Bottom of the lowest band, from local energies, in a rectangular lattice with plane group p2gg

A particle in the infinite continuum has H = −∇² + V, where

V = −3 C₁ + 2 C₂ + 2 C₃
C₁ = cos x cos y
C₂ = cos 2y
C₃ = sin 2x sin y

The coordinates are the phases bᵢ·r of the cell's reciprocal basis, so ∇² = ∂x² + 0.75∂y², with energies in units of ħ²b₁²/2m. Reciprocal vectors G = (h, j) have integer entries, and |G|² = h² + 0.75j². Bound the least energy E₀, which is measured from V's mean.

Bounds are rounded outwards (lower ones down, upper ones up). Percentages come from the printed numbers.

Term by term V ≥ −(3×1 + 2×1 + 2×1) = −7, and subdividing the cell proves V ≥ v = −4.24. To improve on E₀ ≥ −4.24, write H = (∇ + ∇S)†·(∇ + ∇S) + ε, with S real and periodic. Here ε = V + ∇²S − |∇S|² is the local energy of exp(−S). The first term is nonnegative and annihilates exp(−S), so min ε ≤ E₀ ≤ max ε (Barta).

Build S from C₁, C₂ and C₃. Each symmetrized wave C below has −∇²C = tC, so its coefficient in ∇Cᵢ·∇Cⱼ is that in CᵢCⱼ times (tᵢ + tⱼ − t)/2.

wave | t | size at most
C₁ | 1.75 | 1
C₂ | 3 | 1
C₃ | 4.75 | 1
C₄ = cos 2x | 4 | 1
C₅ = sin x sin 2y | 4 | 1
C₆ = cos 2x cos 2y | 7 | 1
C₇ = cos x cos 3y | 7.75 | 1
C₈ = sin 2x sin 3y | 10.75 | 1
C₉ = sin 3x sin 2y | 12 | 1
C₁₀ = cos 4y | 12 | 1
C₁₁ = cos 4x | 16 | 1
C₁₂ = cos 4x cos 2y | 19 | 1

C₁² = 1/4 + (1/4) C₂ + (1/4) C₄ + (1/4) C₆, so |∇C₁|² = 7/16 + (1/16) C₂ − (1/16) C₄ − (7/16) C₆
C₁C₂ = (1/2) C₁ + (1/2) C₇, so ∇C₁·∇C₂ = (3/4) C₁ − (3/4) C₇
C₁C₃ = (1/4) C₅ + (1/4) C₉, so ∇C₁·∇C₃ = (5/16) C₅ − (11/16) C₉
C₂² = 1/2 + (1/2) C₁₀, so |∇C₂|² = 3/2 − (3/2) C₁₀
C₂C₃ = −(1/2) C₃ + (1/2) C₈, so ∇C₂·∇C₃ = −(3/4) C₃ − (3/4) C₈
C₃² = 1/4 − (1/4) C₂ − (1/4) C₁₁ + (1/4) C₁₂, so |∇C₃|² = 19/16 − (13/16) C₂ + (13/16) C₁₁ − (19/16) C₁₂

For S = s₁C₁ + s₂C₂ + s₃C₃, ε has mean −0.4375 s₁² − 1.5 s₂² − 1.1875 s₃², and its terms include C₁ times −3 − 1.75 s₁ − 1.5 s₁s₂, C₂ times 2 − 3 s₂ − 0.0625 s₁² + 0.8125 s₃² and C₃ times 2 − 4.75 s₃ + 1.5 s₂s₃.

The coefficients −12/7, 2/3 and 8/19 would make ∇²S cancel V. Tuned for a term-by-term estimate, S = −0.66 C₁ + 0.35 C₂ + 0.3 C₃ gives
ε = −0.4812 − 1.4985 C₁ + 0.9959 C₂ + 0.7325 C₃ + 0.027225 C₄ + 0.12375 C₅ + 0.190575 C₆ − 0.3465 C₇ + 0.1575 C₈ − 0.27225 C₉ + 0.18375 C₁₀ − 0.073125 C₁₁ + 0.106875 C₁₂.
The waves add up to at most 4.709 in size, so E₀ ≥ −5.20, which is no better than v.

Tuned for the true minimum, S = −0.62 C₁ + 0.37 C₂ + 0.34 C₃ gives
ε = −0.5108 − 1.5709 C₁ + 0.9599 C₂ + 0.5737 C₃ + 0.024025 C₄ + 0.13175 C₅ + 0.168175 C₆ − 0.3441 C₇ + 0.1887 C₈ − 0.28985 C₉ + 0.20535 C₁₀ − 0.093925 C₁₁ + 0.137275 C₁₂.
Subdivision proves −1.79 ≤ ε ≤ 2.9 everywhere.

Since min ε is concave in S, it can be maximized numerically, and then proved by subdivision. The listed waves join S in order of their terms' sizes in the last ε above. The shortfall is measured from the upper end of −1.2449 ≤ E₀ ≤ −1.2448, which Ritz's method and a Schur complement give in 448 fully symmetric functions (the ground state is positive, so it has that symmetry).

waves in S | rounded coefficients of C₁, C₂, C₃ | E₀ ≥ | relative shortfall | time
C₁, C₂ and C₃ | −0.61, 0.38, 0.34 | −1.79 | 44% | 30 ms
+ C₇, C₉ | −0.69, 0.41, 0.37 | −1.70 | 37% | 28 ms
+ C₆, C₈, C₁₀ | −0.84, 0.52, 0.38 | −1.51 | 21% | 56 ms
+ C₄, C₅, C₁₁, C₁₂ | −0.85, 0.51, 0.42 | −1.38 | 11% | 78 ms
+ 12 more from the previous row's ε | −0.93, 0.55, 0.45 | −1.290 | 3.6% | 0.3 s
+ 24 more from the previous row's ε | −0.97, 0.57, 0.45 | −1.256 | 0.90% | 1.3 s

The dual of the first row minimizes the energy over densities subject only to the uncertainty relation ⟨−∇²⟩ ≥ (49/64) ⟨C₁⟩²/⟨7/16 + (1/16) C₂ − (1/16) C₄ − (7/16) C₆⟩ and those for other mixtures of C₁, C₂ and C₃. These means are uncertified:

mean of | relaxed density | ground state
C₁ | 0.22 | 0.24
C₂ | −0.46 | −0.37
C₃ | −0.47 | −0.28
−∇² | 0.77 | 0.76

Second-order perturbation theory gives −3²×(1/4)/1.75 − 2²×(1/2)/3 − 2²×(1/4)/4.75 ≈ −2.163, which is provably too low, by about 74% of |E₀|.